Moment hierarchy for the spin-1/2 Heisenberg model on the pendant-spin square lattice, J = (1, 1)

Spins 1/2 sit on the infinite square lattice with one extra site hanging from every site. Its 2D cell has two sites (A, B), and A(1,0) is A shifted by (1,0) cells. Each cell's three bonds form two symmetry classes:
class 1, J₁ = 1: A–A(1,0), A–A(0,1) (making a connected net)
class 2, J₂ = 1: A–B (to the pendant sites, making dimers)
H = Σ J Sᵢ·Sⱼ counts each bond once, with ħ = 1. Bound the ground-state energy per site, e.

Bounds and proved ranges are rounded outwards (lower ends down, upper ends up), and a tiny safety margin can shift even round values. Gaps and percentages come from the printed numbers.

Let c₁, c₂ be the means of ⟨S·S⟩ over each class. Then e = c₁ + 0.5 c₂. Squares give a first bound. Their four-spin terms cancel by S×S = iS, and an unbonded pair is given its extreme S·S.
Let S be A's spin, and L₁ the sum over A(1,0), A(−1,0), A(0,1), A(0,−1) and L₂ the spin of B. For U = −2.04 S − 0.21 L₁ − 0.5 L₂ + iS×(0.42 L₁ + L₂) and V = 1.02 + S·(0.42 L₁ + L₂),
  0 ≤ U†·U + V² = 4.1616 + 3.0744 S·L₁ + 6.16 S·L₂ + 0.1764 L₁² + 0.84 L₁·L₂ + L₂².
On average S·L₁ = 4c₁, S·L₂ = c₂, L₁² ≤ 6, L₁·L₂ ≤ 1 and L₂² = 0.75, so 12.2976 c₁ + 6.16 c₂ ≥ −6.81.
Multiplying by 0.08132 gives e ≥ −0.55379 + R, with the remainder R = −0.00005 c₁ − 0.00094 c₂ (rounded away from zero). Since c₁ ≤ 1/4 and c₂ ≤ 1/4, R ≥ −0.00025. So e ≥ −0.5541.

Any state bounds e from above. These repeat a unit along the given cell vectors, perhaps with commuting or disjoint gates on top, so that interval arithmetic can evaluate them on the infinite lattice.
optimized unit | repeated by | e ≤
four unentangled spins | (1,1) (1,−1) | −0.375 + 10⁻⁶
four spins with 6 commuting gates exp(−iθSᶻSᶻ), one a bond, in local axes | (1,1) (1,−1) | −0.4837
one 16-site cluster | (2,2) (2,−2) | −0.4746
one 16-site cluster joined by two 4-site gates | (2,2) (2,−2) | −0.4933

The matrix ⟨P†Q⟩ over any list of operators is positive semidefinite in every state. A ground state averaged over symmetries keeps its energy, so entries can be equated under translations and 8 point operations, and many vanish or coincide by spin symmetries and time reversal. Optimizing over the remaining entries, or moments, is a semidefinite program, whose dual certificate is verified in interval arithmetic. Lists are centred on A and B, with 1 included, and reach is the sum of an operator's sites' distances from the centre, in bonds. For example, with A, A(1,0), B as sites 0 to 2, the matrix's real part, summed over components, includes
P \ Q | S₀ | S₁ | S₂ | iS₀×S₁ | iS₀×S₂
S₀ | 3/4 | c₁ | c₂ | −c₁ | −c₂
S₁ | c₁ | 3/4 | ⟨S₁·S₂⟩ | c₁ | 0
S₂ | c₂ | ⟨S₁·S₂⟩ | 3/4 | 0 | c₂
iS₀×S₁ | −c₁ | c₁ | 0 | 3/8 − (1/2)c₁ | (1/2)⟨S₁·S₂⟩
iS₀×S₂ | −c₂ | 0 | c₂ | (1/2)⟨S₁·S₂⟩ | 3/8 − (1/2)c₂

rung | operators added (how many at each centre) | moments | e ≥ | relative gap to −0.4933 | uncertified c₁, c₂ | seconds
1 | Sᵢ to reach 1 (6+2) | 5 | −1.1251 | 128% | −0.750, −0.750 | <0.1
2 | Sᵢ to reach 5 (102+66) | 89 | −1.1251 | 128% | −0.750, −0.750 | 0.2
3 | Sᵢ·Sⱼ on bonds to reach 9 (141+89) | 233 | −0.7389 | 50% | −0.459, −0.559 | 0.8
4 | Sᵢ×Sⱼ on bonds to reach 5 (49+21) | 328 | −0.5228 | 6.0% | −0.296, −0.453 | 1
5 | rank-2 SᵢSⱼ on bonds to reach 7 (89+49) | 412 | −0.5228 | 6.0% | −0.296, −0.453 | 1
6 | products of spins two steps apart to reach 2 (66+12) | 876 | −0.5126 | 3.9% | −0.276, −0.473 | 2
7 | three-spin products to reach 4 (120+16) | 1389 | −0.5099 | 3.4% | −0.273, −0.473 | 6
8 | Sᵢ to reach 6 (146+102); Sᵢ·Sⱼ on bonds to reach 15 (369+281); Sᵢ×Sⱼ on bonds to reach 11 (205+141); rank-2 SᵢSⱼ on bonds to reach 15 (369+281); products of spins two steps apart to reach 4 (234+66) | 4050 | −0.5077 | 2.9% | −0.271, −0.474 | 130
Rank 2 is the symmetric traceless part of the tensor product, and pairs two steps apart get all three products. Three-spin products live on connected triples, as Sᵢ(Sⱼ·Sₖ) and Sᵢ·(Sⱼ×Sₖ). The levels of a two-arm star require c₁ + c₂ ≥ −1, but rungs 1, 2 and 3 have −1.500, −1.500 and −1.018. Rung 4 has −0.749.

Starting from rung 7's −0.5099, each group of operators is either dropped or extended by one shell, and the extensions' gains were used to choose rung 8:
operators | e ≥ if dropped | next reach (how many) | moments | e ≥ if extended
Sᵢ | −0.5165 | 6 (146+102) | 1625 | −0.5095
Sᵢ·Sⱼ on bonds | −0.5100 | 11 (205+141) | 1532 | −0.5099
Sᵢ×Sⱼ on bonds | −0.5168 | 7 (89+49) | 1389 | −0.5093
rank-2 SᵢSⱼ on bonds | −0.5099 | 9 (141+89) | 1626 | −0.5099
products of spins two steps apart | −0.5126 | 4 (234+66) | 1945 | −0.5089
three-spin products | −0.5126 | 5 (216+40) | 2278 | −0.5095
Dropping Sᵢ×Sⱼ on bonds costs most, 0.0069 or 42% of that rung's gap. Of the extensions that were run, that of products of spins two steps apart gains most, 0.001 or 6.0% of that rung's gap. Adding Sᵢ·Sⱼ on bonds gained 0.3862 at first, but only 0.0001 of that is lost by dropping them now.

Rung 8 raises the −0.5541 worked out above to −0.5077, with a separate certificate that isn't printed. So −0.5077 ≤ e ≤ −0.4933, which is 0.1183 to 0.1327 below the unentangled state's −0.375. Quantum Monte Carlo on 968 sites at temperature 1/40 gives an uncertified −0.4984 ± 0.0001, 65% of the way from the lower bound to the upper. Minimizing and maximizing a mean under rung 7 and e ≤ −0.4933 bounds it too.
symmetry-averaged mean | rung 8, uncertified | best trial state | proved range
c₁ | −0.271 | −0.265 | −0.324 to −0.191
c₂ | −0.474 | −0.456 | −0.605 to −0.338
S·S on A–A(1,1) (2 steps) | 0.173 | not run | 0.084 to 0.227
S·S on A–B(1,0) (2 steps) | 0.207 | not run | 0.146 to 0.238
S·S on A–B(1,1) (3 steps) | −0.188 | not run | −0.270 to −0.067
S·S on A–A(2,1) (3 steps) | −0.149 | not run | −0.239 to −0.015
S·S on A–B(2,1) (4 steps) | 0.169 | not run | not run

At other values of J₂, rung 7 and a state with commuting gates, its repeating unit and angles chosen afresh for each row, give these bounds, beside the rung's uncertified means:
J₂ | e ≥ | e ≤ | relative gap | c₁ | c₂ | S·S on A–A(1,1)
0.25 | −0.3716 | −0.3502 | 6.1% | −0.34 | −0.26 | 0.21
0.5 | −0.4087 | −0.3876 | 5.4% | −0.33 | −0.33 | 0.21
0.75 | −0.4550 | −0.4322 | 5.3% | −0.30 | −0.41 | 0.20
1.25 | −0.5732 | −0.5422 | 5.7% | −0.24 | −0.54 | 0.15
1.5 | −0.6444 | −0.6076 | 6.1% | −0.20 | −0.60 | 0.11
2 | −0.8056 | −0.7592 | 6.1% | −0.13 | −0.68 | 0.05